Casimir bounds for Mn₉Fe₆ as a triangle between two hexagons

Sites 1, 3, 5, 8, 10, 12, 13, 14, 15 are Mn²⁺ (s = 5/2); sites 2, 4, 6, 7, 9, 11 are Fe³⁺ (s = 5/2). H = Σ J Sᵢ·Sⱼ over 24 bonds (model values, cm⁻¹):
J = 20 on 1–2, 1–6, 2–3, 2–13, 3–4, 4–5, 4–14, 5–6, 6–15, 7–8, 7–12, 8–9, 9–10, 10–11, 11–12
J = 10 on 7–9, 7–11, 9–11
J = 3 on 1–3, 1–5, 3–5, 8–13, 10–14, 12–15
Bound E₀, the lowest of its 4.7×10¹¹ energies, by splitting H into solvable pieces.

Bounds, including those in the coupled state's steps, are rounded outwards (lower ones down, upper ones up). Gaps, the slack and its shares come from the printed numbers.

If H is a sum of pieces, E₀ is at least the sum of their lowest eigenvalues. S(A) sums the spins on the sites A, so S(A)² = Σ s(s+1) + 2Σ Sᵢ·Sⱼ. Two such spins of sizes a and b, coupled to c (written a ⊗ b → c), have S(A)·S(B) = [c(c+1) − a(a+1) − b(b+1)]/2. Images are under the 6 symmetries generated by (2 6)(3 5)(8 12)(9 11)(13 15) and (1 3)(4 6)(7 9)(10 12)(14 15).

Minimizing each bond, E₀ ≥ −15×20×(5/2)×(5/2 + 1) − 6×3×(5/2)×(5/2 + 1) − 3×10×(5/2)×(5/2 + 1) = −3045. That would need S₁·S(2,3,5,6) = −4×8.75 = −35, below its minimum −27.5.

A star is a site with some of its neighbours. A linear program shares the couplings among stars:
  5 S₇·S(8,9,11,12) ≥ −5×(5/2)×(10 + 1) = −137.5; likewise S₉·S(7,8,10,11) and S₁₁·S(7,9,10,12)
  20 S₂·S(1,3,13) ≥ −20×(5/2)×(15/2 + 1) = −425; likewise S₄·S(3,5,14) and S₆·S(1,5,15)
  3 S₈·S(7,9,13) ≥ −3×(5/2)×(15/2 + 1) = −63.75; likewise S₁₀·S(9,11,14) and S₁₂·S(7,11,15)
  1.5 S₁·S(3,5) ≥ −1.5×(5/2)×(5 + 1) = −22.5; likewise S₃·S(1,5) and S₅·S(1,3)
  12 S₇·S(8,12) ≥ −12×(5/2)×(5 + 1) = −180; likewise S₉·S(8,10) and S₁₁·S(10,12)
Pairs in several pieces get their full J: 2×1.5 = 3 on 1–3; 12 + 5 + 3 = 20 on 7–8; 2×5 = 10 on 7–9 (and pairs equivalent by symmetry). So E₀ ≥ −3×137.5 − 3×425 − 3×63.75 − 3×22.5 − 3×180 = −2486.25. No weights do better: ⟨Sᵢ·Sⱼ⟩ = −6.25 on 1–2, 1–6, 2–3, 3–4, 4–5, 5–6, 7–9, 7–11, 8–13, 9–11, 10–14, 12–15; −7.5 on 1–3, 1–5, 3–5, 7–8, 7–12, 8–9, 9–10, 10–11, 11–12; −8.75 on 2–13, 4–14, 6–15 obeys all such inequalities at this energy. But it makes S(1,3,5)² = 26.25 + 2×(−3×7.5) = −18.75, below its minimum 0.75.

Adding triangles:
  17 S₂·S(1,3,13) ≥ −17×(5/2)×(15/2 + 1) = −361.25; likewise S₄·S(3,5,14) and S₆·S(1,5,15)
  1.5 S(1,2,3)² ≥ 1.5×(1/2)×(3/2) = 1.125; likewise S(1,5,6)² and S(3,4,5)²
  5 S(7,8,9)² ≥ 5×(1/2)×(3/2) = 3.75; likewise S(7,11,12)² and S(9,10,11)²
  10 S₈·S(7,9) ≥ −10×(5/2)×(5 + 1) = −150; likewise S₁₀·S(9,11) and S₁₂·S(7,11)
  3 S₁₃·S(2,8) ≥ −3×(5/2)×(5 + 1) = −45; likewise S₁₄·S(4,10) and S₁₅·S(6,12)
Pairs in several pieces get their full J: 17 + 3 = 20 on 1–2, 2–13; 2×10 = 20 on 7–8 (and pairs equivalent by symmetry). Subtract the squares' s(s+1) terms, 58.5×8.75 = 511.875. So E₀ ≥ −3×361.25 + 3×1.125 + 3×3.75 − 3×150 − 3×45 − 511.875 = −2166. Bicliques such as S(1,3)·S(2,5) gain nothing.

S(A)², S(B)² and S(A)·S(B) commute, so mixed pieces are solvable too, bonded or not:
  20 S₂·S(1,3,13) + 1.5 S(1,3,13)² is least at 5/2 ⊗ 15/2 → 5: 20×(−21.25) + 1.5×63.75 = −329.375 [3 images]
  4.5 S₈·S(7,9,13) + 0.75 S(7,9,13)² is least at 5/2 ⊗ 15/2 → 5: 4.5×(−21.25) + 0.75×63.75 = −47.8125 [3 images]
  −1.5 S₁₃·S(7,8,9) + 0.75 S(7,8,9)² is least at 5/2 ⊗ 5/2 → 5: −1.5×6.25 + 0.75×8.75 = −2.8125 [3 images]
  14 S₈·S(7,9) + 3.5 S(7,9)² is least at 5/2 ⊗ 5 → 5/2: 14×(−15) + 3.5×30 = −105 [3 images]
  −3 S₁·S₁₃ ≥ −3×(5/2)×(5/2) = −18.75; likewise S₁·S₁₅, S₃·S₁₃, S₃·S₁₄, S₅·S₁₄ and S₅·S₁₅
Pairs in several pieces get their full J: 3 − 3 = 0 on 1–13; 14 + 4.5 + 1.5 = 20 on 7–8; 7 + 2×1.5 = 10 on 7–9; 1.5 − 1.5 = 0 on 7–13; 4.5 − 1.5 = 3 on 8–13 (and pairs equivalent by symmetry). Subtract the squares' s(s+1) terms, 48×8.75 = 420. So E₀ ≥ −3×329.375 − 3×47.8125 − 3×2.8125 − 3×105 − 6×18.75 − 420 = −1987.5.

Any state's mean energy bounds E₀ from above. A collinear state with 2, 4, 6, 8, 10, 12 down frustrates 1–3, 1–5, 3–5, 7–9, 7–11, 9–11 and gives −15×125 − 3×18.75 + 3×18.75 + 3×62.5 = −1687.5. In a coupled state Sᵢ acts as gᵢS(A) (projection theorem), with g = 1 at first. Joining A to B adds the energy K times the product S(A)·S(B), where K = Σ J gᵢgⱼ over the bonds between them:
  Align S(1,3,13) to 15/2: g = 1/3, inner bonds 3×6.25 = 18.75.
  Align S(5,14) to 5: g = 1/2.
  Align S(7,9) to 5: g = 1/2, inner bonds 10×6.25 = 62.5.
  Align S(10,12) to 5: g = 1/2.
  S(10,12) with S₁₁, 5 ⊗ 5/2 → 5/2: product (8.75 − 30 − 8.75)/2 = −15, K = 2×20×(1/2) = 20, energy −300; g scales by (30 − 15)/8.75 = 12/7 and −5/7.
  S(1,3,13) with S₂, 15/2 ⊗ 5/2 → 5: product (30 − 63.75 − 8.75)/2 = −21.25, K = 3×20×(1/3) = 20, energy −425; g scales by (63.75 − 21.25)/30 = 17/12 and −5/12.
  S(1,2,3,13) with S(5,14), 5 ⊗ 5 → 10: product (110 − 30 − 30)/2 = 25, K = 2×3×(17/36)×(1/2) = 17/12, energy 425/12; g scales by 1/2 and 1/2.
  S(1,2,3,5,13,14) with S₄, 10 ⊗ 5/2 → 15/2: product (63.75 − 110 − 8.75)/2 = −27.5, K = 20×(17/72) + 2×20×(1/4) = 265/18, energy −14575/36; g scales by (110 − 27.5)/63.75 = 22/17 and −5/17.
  S(7,9) with S₈, 5 ⊗ 5/2 → 5/2: product (8.75 − 30 − 8.75)/2 = −15, K = 2×20×(1/2) = 20, energy −300; g scales by (30 − 15)/8.75 = 12/7 and −5/7.
  S(1…5,13,14) with S₁₅, 15/2 ⊗ 5/2 → 10: product (110 − 63.75 − 8.75)/2 = 18.75, K = 0, energy 0; g scales by (63.75 + 18.75)/110 = 3/4 and 1/4.
  S(1…5,13,14,15) with S₆, 10 ⊗ 5/2 → 15/2: product (63.75 − 110 − 8.75)/2 = −27.5, K = 20×(11/48) + 20×(33/136) + 20×(1/4) = 2945/204, energy < −396.99; g scales by (110 − 27.5)/63.75 = 22/17 and −5/17.
  S(1…6,13,14,15) with S(7,8,9), 15/2 ⊗ 5/2 → 10: product (110 − 63.75 − 8.75)/2 = 18.75, K = 3×(−5/7)×(121/408) = −605/952, energy < −11.91; g scales by (63.75 + 18.75)/110 = 3/4 and 1/4.
  S(1…9,13,14,15) with S(10,11,12), 10 ⊗ 5/2 → 15/2: product (63.75 − 110 − 8.75)/2 = −27.5, K = 2×10×(−5/7)×(3/14) + 2×20×(3/14)×(6/7) + 3×(1089/4624)×(6/7) + 3×(33/136)×(6/7) > 5.5152, energy < −151.66.
So E₀ ≤ 18.75 + 62.5 − 2×300 − 425 + 425/12 − 14575/36 − 396.99 − 11.91 − 151.66 < −1873.7, with S = 15/2.

method | certified E₀ | relative gap to −1947.0
24 bonds | ≥ −3045.0 | 56%
+ 93 stars | ≥ −2486.3 | 28%
+ 8 triangles | ≥ −2166.0 | 11%
+ 6 bicliques | ≥ −2166.0 | 11%
18 pieces as above | ≥ −1987.5 | 2.1%
SDP, ⟨O†O⟩ ≥ 0 for O linear in the spins (25 moments, <0.1 s) | ≥ −2362.6 | 21%
SDP, O quadratic (1035 moments, 2 s) | ≥ −1953.2 | 0.32%
collinear | ≤ −1687.5 | 13%
coupled | ≤ −1873.7 | 3.8%
matrix-product state (80 multiplets kept, S = 15/2, 6 s) | ≤ −1947.0 | 0

Uncertified ⟨Sᵢ·Sⱼ⟩, averaged over images, in the matrix-product state (coupled state in brackets): −6.89 (−6.75) on 1–2, 5.92 (6.02) on 1–3, −7.16 (−6.94) on 2–13, −7.15 (−6.68) on 7–8, 5.28 (4.89) on 7–9, −5.04 (−5.08) on 8–13. The last split's slack, −1947 + 1987.5 = 40.5, divides among its pieces by how far their means in that state (from unrounded correlations) exceed their minima:
piece | mean | minimum | share with images
20 S₂·S(1,3,13) + 1.5 S(1,3,13)² | −325.2 | −329.375 | 31%
14 S₈·S(7,9) + 3.5 S(7,9)² | −101.86 | −105 | 23%
4.5 S₈·S(7,9,13) + 0.75 S(7,9,13)² | −44.96 | −47.8125 | 21%
−1.5 S₁₃·S(7,8,9) + 0.75 S(7,8,9)² | −0.7 | −2.8125 | 16%
−3 S₁·S₁₃ | −18.18 | −18.75 | 8%
Rounding makes the shares total 99%.